Rydberg blockade on a king's graph with vacancies (14 atoms), at detuning Δ = 2

14 atoms sit on a square grid of spacing 1 (dots are empty):
  1  2  3  4  5
  6  7  .  8  9
 10 11 12 13 14
A radius of 1.6 blockades 30 pairs. No such pair may be doubly excited. In units of half the Rabi frequency, H = −Σ σˣᵢ − Δk on the allowed configurations, where k counts excited atoms and Δ = 2. Bound the lowest energy E₀.

Bounds, including those on Hψ/ψ, ⟨k⟩ and the cliques' levels, are rounded outwards (lower ones down, upper ones up). Widths come from the printed bounds.

Keeping the blockade only inside the cliques {1}, {2,3}, {4,5}, {6,7,10,11}, {8,9,13,14}, {12} enlarges the space, which can only lower the energy. Each clique is then a superatom whose drive grows as √size, with lowest level −(2 + √(4 + 4×4))/2 > −3.237, −(2 + √(4 + 4×2))/2 > −2.733 and −(2 + √(4 + 4×1))/2 > −2.415, so E₀ ≥ −2×3.237 − 2×2.733 − 2×2.415 = −16.77.

Off-diagonal elements are ≤ 0, so E₀ ≥ min Hψ/ψ for any ψ > 0 (Barta). The N(k) configurations with k excitations leave at most F(k) atoms free to be excited. Take ψ = 1.21ᵏ. Then Hψ/ψ (last column) is lowest for an excited set that leaves the most free:
k | N | such a set | its free atoms | F | −k/1.21 − 2k − 1.21F ≥
0 | 1 | {} | {1…14} | 14 | −16.94
1 | 14 | {1} | {3,4,5,8…14} | 10 | −14.93
2 | 61 | {1,10} | {3,4,5,8,9,12,13,14} | 8 | −15.34
3 | 94 | {1,3,5} | {10…14} | 5 | −14.53
4 | 59 | {1,3,5,10} | {12,13,14} | 3 | −14.94
5 | 14 | {1,3,5,10,12} | {14} | 1 | −15.35
6 | 1 | {1,3,5,10,12,14} | {} | 0 | −16.96
So this ψ gives E₀ ≥ −16.96. From above, ψ = 3.7ᵏ weights the rows by N×13.69ᵏ, mostly k = 3 (1.5%), k = 4 (13.3%), k = 5 (43.0%) and k = 6 (42.1%). The unrounded weights give ⟨k⟩ ≥ 5.255, so E₀ ≤ −(2 + 2/3.7)⟨k⟩ ≤ −13.35.

Now let ψ be any function of k. Barta gives E₀ ≥ −15.29 if every ratio r(k) = ψ(k+1)/ψ(k) has F(k)r(k) ≤ 15.29 − 2k − k/r(k−1). Rounding each down:
  r(0) = 15.29/14 → 1.092
  r(1) = (15.29 − 2 − 1/1.092)/10 → 1.237
  r(2) = (15.29 − 4 − 2/1.237)/8 → 1.209
  r(3) = (15.29 − 6 − 3/1.209)/5 → 1.361
  r(4) = (15.29 − 8 − 4/1.361)/3 → 1.45
  r(5) = (15.29 − 10 − 5/1.45)/1 → 1.841
and finally 15.29 − 12 − 6/1.841 ≈ 0.031 ≥ 0. This is a tridiagonal eigenproblem with squared off-diagonals (k+1)F(k) = 14, 20, 24, 20, 15, 6. Rayleigh's upper bound replaces F(k) by its mean (k+1)N(k+1)/N(k), giving 14, 2²×61/14 ≈ 17.4, 3²×94/61 ≈ 13.9, 4²×59/94 ≈ 10.0, 5²×14/59 ≈ 5.93, 6²×1/14 ≈ 2.57.

Or each excited atom brings its own factor:
atoms | neighbours | factor | true occupation ≈
1, 5, 10, 14 | 1: {2,6,7} | 1.95 | 0.84
2, 4, 11, 13 | 2: {1,3,6,7} | 0.57 | 0.004
3, 12 | 3: {2,4,7,8} | 1.98 | 0.84
6, 9 | 6: {1,2,7,10,11} | 0.33 | 0.003
7, 8 | 7: {1,2,3,6,10,11,12} | 0.18 | <0.0001
Of the 244 configurations, none is worse than the first of these three:
  {7,8} excited, none free: −4 − 2/0.18 ≥ −15.112
  {3,6,9,12} excited, none free: −8 − 2/1.98 − 2/0.33 ≥ −15.071
  {1,3,9,10,12} excited, none free: −10 − 2/1.95 − 2/1.98 − 1/0.33 ≥ −15.067
So E₀ ≥ −15.112, against −16.96 with one factor.

Barta's and Rayleigh's bounds, each optimized separately, with parameters counted after symmetry and widths relative to the 2.5375 that driving provably gains below −12:
  ψ(k), from the two tridiagonal eigenvalues (6 parameters): [−15.2828, −13.4277], 73%
  a factor per excited atom (5 parameters): [−15.0590, −14.5345], 21%
  × a function of k (10 parameters): [−14.6931, −14.5356], 6.2%
  × a factor per free atom (14 parameters): [−14.5498, −14.5374], 0.49%
  × pair factors at distance 2 in the blockade graph (22 parameters): [−14.5436, −14.5374], 0.24%
  eigenvector (all 244 configurations): [−14.5376, −14.5375]

Elsewhere ψ(k) gives [−2.94, −2.79] at Δ = −4, [−8.12, −6.65] at Δ = 0 and [−120.31, −120.12] at Δ = 20. For large Δ the ends approach −6Δ − 6/Δ and −6Δ − 2.57/Δ.